Weighted clusters for the transverse-field Ising ferromagnet on the Cairo pentagonal lattice, J = (−1, −1), h = 2.5

Spins 1/2 with Pauli matrices X, Y, Z sit on the infinite Cairo pentagonal lattice (the dual of the tiling 3².4.3.4). Its 2D cell has six sites (A1, A2, B1 to B4), and B2(0,−1) is B2 shifted by (0,−1) cells. Each cell's ten bonds form two symmetry classes:
class 1, J₁ = −1: A1–B1, A1–B2(0,−1), A1–B3, A1–B4, A2–B1(1,0), A2–B2, A2–B3, A2–B4(1,1) (making a connected net)
class 2, J₂ = −1: B1–B2, B3–B4(1,0) (making dimers)
H = Σ J ZᵢZⱼ − h Σ Xᵢ counts each bond once, with h = 2.5. Bound the ground-state energy per site, e.

Bounds are rounded outwards (lower ones down, upper ones up). Unless stated otherwise, gaps and percentages come from the printed numbers.

Let z₁, z₂ be the means of ⟨ZZ⟩ over each class and x(A), x(B) those of ⟨X⟩ over each letter's sites. Then e = −(4/3)z₁ − (1/3)z₂ − (5/6)x(A) − (5/3)x(B). A site's X term anticommutes with its half of its bonds, of norm 2 at an A site and 1.5 at a B site. Their squares add, so e ≥ −(1/3)√(2.5² + 2²) − (2/3)√(2.5² + 1.5²) ≥ −3.0109.

Any state bounds e from above. These repeat a unit along the given cell vectors, perhaps with commuting or disjoint gates on top, so that interval arithmetic can evaluate them on the infinite lattice.
optimized unit | repeated by | e ≤
six unentangled spins | (1,0) (0,1) | −2.6099
six spins with 10 commuting gates exp(−iθSᶻSᶻ), one a bond, in local axes | (1,0) (0,1) | −2.6666
one 15-site and one 9-site cluster | (2,−2) (1,1) | −2.6514
one 12-site cluster joined by three 4-site gates | (1,1) (1,−1) | −2.6750

For Anderson's cluster bound, spread one cell's total couplings, −8 for z₁, −2 for z₂, −5 for x(A) and −10 for x(B), over the matching terms in a cluster, to make an operator W. Averaged over its symmetry copies, ⟨W⟩ = 6e in the ground state, so e ≥ λ/6 for its lowest eigenvalue λ. The weights can be tuned, and other terms added with weights that cancel over equivalent places, since neither changes that average. These are six of 47 clusters tried with tuned weights, each the best trade-off of bound and simplicity in its size range, except IV, picked as a weaker contrast:
I, a class-1 bond with three of its five neighbours: A1, B1, B2, A2(−1,0), B2(0,−1)
II, a class-1 bond with its five neighbours: A1, B1, B2, B3, B4, A2(−1,0), B2(0,−1)
III, a class-1 bond with its five neighbours and two further sites: A1, B1, B2, B3, B4, A2(−1,0), B2(0,−1), A2, A1(0,1)
IV, A1 with its four neighbours and four further sites: A1, B1, B3, B4, B2(0,−1), B2, B1(0,−1), B3(−1,0), B4(1,0)
V, a class-1 bond with its five neighbours and four further sites: A1, B1, B2, B3, B4, A2(−1,0), B2(0,−1), B3(−1,0), A2, B4(1,0), A1(0,1)
VI, A1 with its four neighbours and eight further sites: A1, B1, B3, B4, B2(0,−1), B2, B1(0,−1), B3(−1,0), B4(1,0), A2, A2(−1,0), A2(0,−1), A2(−1,−1)

The table has certified lower bounds on e, with the number of free weights in brackets. The gap is from a row's best bound to the best trial state's energy, relative to that energy's magnitude, 2.6750.
cluster | sites | bonds by class | equal weights | tuned weights | added pair terms | added three-site terms | gap | seconds
I | 5 | 3+1 | −2.8683 | −2.7739 (5) | −2.7713 (12) | −2.7713 (25) | 3.6% | 0.1
II | 7 | 5+1 | −2.8432 | −2.7403 (9) | −2.7252 (38) | −2.7237 (109) | 1.8% | 1
III | 9 | 8+1 | −2.8228 | −2.7246 (14) | −2.7106 (76) | not run | 1.3% | 4
IV | 9 | 4+4 | −2.8167 | −2.7422 (1) | −2.7308 (7) | −2.7306 (18) | 2.1% | 0.5
V | 11 | 9+3 | −2.7908 | −2.7162 (19) | −2.7055 (129) | not run | 1.1% | 43
VI | 13 | 12+4 | −2.7570 | −2.7086 (4) | −2.7012 (20) | not run | 0.98% | 18
On VI, tuned weights close 59% of the gap from −2.7570 and added pair terms 9.0%. The 7 sites of II beat the 9 of IV by 0.0069.

Number the sites of III from 1 to 9. Each row's terms share its weight evenly.
for | terms | equal weight | mean in a ground state of that W | tuned weight
z₁ | 1–2 | −1 | 0.479 | −2.4
z₁ | 1–4 | −1 | 0.419 | −1.1
z₁ | 1–5 | −1 | 0.335 | −0.8
z₁ | 1–7 | −1 | 0.335 | −0.9
z₁ | 2–6 | −1 | 0.394 | −1.2
z₁ | 3–8 | −1 | 0.455 | −0.7
z₁ | 3–9 | −1 | 0.392 | −0.6
z₁ | 4–8 | −1 | 0.405 | −0.3
z₂ | 2–3 | −2 | 0.572 | −2
x(A) | 1 | −1.25 | 0.734 | −4
x(A) | 6 | −1.25 | 0.907 | −0.4
x(A) | 8 | −1.25 | 0.820 | −0.5
x(A) | 9 | −1.25 | 0.908 | −0.1
x(B) | 2 | −2 | 0.721 | −5.3
x(B) | 3 | −2 | 0.725 | −2.8
x(B) | 4 | −2 | 0.859 | −1
x(B) | 5 | −2 | 0.940 | −0.4
x(B) | 7 | −2 | 0.940 | −0.5
Equal weights let x(B) be 0.721 on site 2 but 0.940 on the equivalent site 5. Tuning gives these two terms the weights −5.3 and −0.40, and both means become 0.868 in a mixture of the tuned W's lowest states. With these rounded weights, interval Cholesky factorization proves W ≥ −16.3482, so e ≥ −2.7247. The table's −2.7246 comes from a separate certificate, with the weights tuned to seven decimals.

That optimum still tells apart operators that the lattice makes equivalent. Added terms equalize the sets (a), (b) and (c) in turn, each the best of up to four tried, using eight of the 62 further free weights.
set | added terms | mean just before its turn | weight
(a) | Z₁Z₆ | 0.296 | −0.057
(a) | Z₁Z₈ | 0.255 | −0.306
(a) | Z₆Z₉ | 0.366 | 0.145
(a) | Z₈Z₉ | 0.387 | 0.218
(b) | Z₂Z₄ | 0.235 | −0.069
(b) | Z₂Z₅ | 0.238 | −0.095
(b) | Z₃Z₄ | 0.218 | −0.167
(b) | Z₄Z₇ | 0.307 | 0.162
(b) | Z₅Z₇ | 0.326 | 0.169
(c) | Z₁Z₉ | 0.258 | −0.183
(c) | Z₆Z₈ | 0.356 | 0.183
The 18 earlier weights are now −2.255, −1.135, −1.094, −1.178, −0.963, −0.649, −0.687, −0.039, −2, −5, 0, 0, 0, −4.929, −3.125, −0.839, −0.632, −0.475. With this rounding, W ≥ −16.2980, so e ≥ −2.7164, a gain of 0.0083. With unrounded weights, the three steps bring 41%, 35% and 24% of the gain. The table's −2.7106 comes from a separate certificate, with all 76 free weights tuned to seven decimals.

The best lower bound is the table's entry for VI with added pair terms, whose certificate isn't printed. So −2.7012 ≤ e ≤ −2.6750, which is 0.0651 to 0.0913 below the unentangled state's −2.6099. Quantum Monte Carlo on 864 sites at temperature 1/10 gives an uncertified −2.6833 ± 0.0007, 68% of the way from the lower bound to the upper.
uncertified mean | optimum of cluster VI | best trial state | difference × coefficient in e
z₁ | 0.3240 | 0.3150 | 0.0120
z₂ | 0.3111 | 0.2979 | 0.0044
x(A) | 0.8434 | 0.8373 | 0.0051
x(B) | 0.8776 | 0.8748 | 0.0047
The last column adds up to 0.0262, which is cluster VI's gap.

Retuning cluster V, without added terms, at other values of h gives these bounds, beside its uncertified means:
h | e ≥ | z₁ | z₂ | x(A) | x(B)
1 | −1.8211 | 0.91 | 0.89 | 0.26 | 0.34
1.5 | −2.0199 | 0.78 | 0.75 | 0.43 | 0.52
2 | −2.3181 | 0.55 | 0.52 | 0.67 | 0.73
3 | −3.1655 | 0.24 | 0.22 | 0.91 | 0.93
3.5 | −3.6355 | 0.18 | 0.17 | 0.94 | 0.96
4.5 | −4.6006 | 0.13 | 0.12 | 0.97 | 0.98
Used as a trial state at another h, the original ground state has energy e + (−(1/3)x(A) − (2/3)x(B))(h − 2.5), which can't be below that row's bound. Since e ≤ −2.6750, h = 3.5 gives (1/3)x(A) + (2/3)x(B) ≤ (−3.6355 + 2.6750)/(−1) ≤ 0.961 and h = 2 gives (1/3)x(A) + (2/3)x(B) ≥ (−2.3181 + 2.6750)/0.5 ≥ 0.713.